The ground-state spin of Mn₁₄ as a 14-site fragment of the triangular lattice

Sites 1, 5…10, 14 are Mn³⁺ (s = 2); sites 2, 3, 4, 11, 12, 13 are Mn⁴⁺ (s = 3/2). H = Σ J Sᵢ·Sⱼ over 17 bonds (model values, cm⁻¹):
J = 40 on 2–3, 2–4, 3–4, 11–12, 11–13, 12–13
J = 20 on 1–2, 1–3, 4–5, 10–11, 12–14, 13–14
J = −4 on 5–6, 6–7, 7–8, 7–9, 9–10
Without diagonalizing, which total spin from 0 to 25 has the least energy E(S)? M is the total Sᶻ.

Bounds are rounded outwards (lower ones down, upper ones up). Differences and the percentage come from the printed bounds.

Lieb–Mattis fails on the loop 1–2–3–1, with its 3 antiferromagnetic bonds. A best collinear state turns 2, 3, 5…10, 12, 13 down and frustrates 2–3, 12–13, for an energy −980 + 2×180 = −620 and |M| = 11. A matrix-product state certifies E(9) ≤ −787.73. Any sector with a lower bound above that is out.

Split H − 50M into solvable pieces, whose minima add up to a lower bound. S(A) sums the spins on the sites A, and a ⊗ b → c gives the sizes of two spins and of their sum. M′ is a piece's own M:
  20 S₄·S₅ − 50M′ is least at 3/2 ⊗ 2 → 3/2: 20×(−3) − 50×(3/2) = −135; likewise S₁₀·S₁₁
  −4 S₅·S₆ is least at 2 ⊗ 2 → 4: 4×(−4) = −16; likewise S₉·S₁₀
  −4 S₆·S₇ is least at 2 ⊗ 2 → 4: 4×(−4) = −16; likewise S₇·S₉
  −4 S₇·S₈ is least at 2 ⊗ 2 → 4: 4×(−4) = −16
  20 S₄·S(2,3) is least at 3/2 ⊗ 3 → 3/2: 20×(−6) = −120; likewise S₁₁·S(12,13)
  10 S(1,2,3)² − 50M′ is least at spin 2: 10×6 − 50×2 = −40; likewise S(12,13,14)²
  10 S(2,3,4)² is least at spin 1/2: 10×0.75 = 7.5; likewise S(11,12,13)²
Bonds in several pieces get their full J: 2×20 = 40 on 2–3, 2–4 (and bonds equivalent by symmetry). The pieces' fields total 50 on 1…5, 10…14; 0 on 6, 7, 8, 9. The field missing on single spins costs at most 4×50×2 = 400. Subtract the squares' s(s+1) terms, 495. The sum is −2×135 − 2×16 − 2×16 − 16 − 2×120 − 2×40 + 2×7.5 − 400 − 495 = −1550, so at M = S, E(S) ≥ −1550 + 50S. That reaches −787.73 at S ≈ 15.25, and excludes S ≥ 16.

A moment bound minimizes ⟨H⟩ requiring only ⟨O†O⟩ ≥ 0 for spin polynomials O of a given degree (at degree 3, scalars and vectors on connected sites), and that S² acts as S(S+1) in the moments used. Optimality adds two facts about a sector's lowest state: ⟨[H, Sᵢ·Sⱼ×Sₖ]⟩ = 0, and ⟨[O, [H, O]]⟩ ≥ 0 for O = Σ c Sᵢ·Sⱼ. Certified bounds on E(S) (costs are for S = 9), with a dash where one wasn't run:
S | multiplets | degree 1 (37 moments, <0.1 s) ≥ | degree 2 (1303, 2 s) ≥ | + optimality (1303, 3 s) ≥ | + degree 3 (2265, 6 s) ≥ | trial ≤
0 | 2,607,252 | −932.93 | −742.75 | – | – | –
1 | 7,521,836 | −942.98 | −750.62 | – | – | –
2 | 1.2×10⁷ | −950.16 | −757.61 | – | – | –
3 | 1.4×10⁷ | −957.06 | −763.84 | – | – | –
4 | 1.6×10⁷ | −963.76 | −769.61 | – | – | –
5 | 1.6×10⁷ | −970.29 | −774.92 | – | – | –
6 | 1.5×10⁷ | −976.66 | −779.96 | – | – | –
7 | 1.3×10⁷ | −982.87 | −784.79 | – | – | –
8 | 1.1×10⁷ | −988.92 | −789.37 | −788.90 | −786.76 | −782.54
9 | 8,101,160 | −994.80 | −793.67 | −793.26 | −791.32 | −787.73
10 | 5,896,120 | −1000.53 | −795.94 | −795.53 | −793.55 | −781.98
11 | 4,049,280 | −1006.09 | −782.63 | – | – | −776.24
12 | 2,621,500 | −1008.89 | −762.87 | – | – | –
13 | 1,596,900 | −994.04 | −736.76 | – | – | –
14 | 912,795 | −967.34 | −701.82 | – | – | –
15 | 487,775 | −934.92 | −655.44 | – | – | –
The spins not listed are already excluded.

Degree 1 removes none; degree 2 removes S = 0 to 7 and 11 to 15; optimality removes none; degree 3 removes S = 8. E(9) is enclosed to 3.59 cm⁻¹ (0.46% of 787.73). The bounds don't decide between S = 9 and 10. The trial energy for S = 10 is 5.75 cm⁻¹ above that for 9, and E(10) is enclosed to 11.57. The collinear 11 is ruled out.

Uncertified mean ⟨Sᶻᵢ⟩ at M = S = 9 in the last relaxation (trial state in brackets): −1.09 (−1.23) on {1,14}, 0.54 (0.54) on {2,3,12,13}, −0.75 (−0.84) on {4,11}, 1.38 (1.54) on {5,10}, 1.87 (1.96) on {6,9}, 2.00 (1.99) on {7}, 2.00 (2.00) on {8}. Over all sites they add up to M, apart from rounding.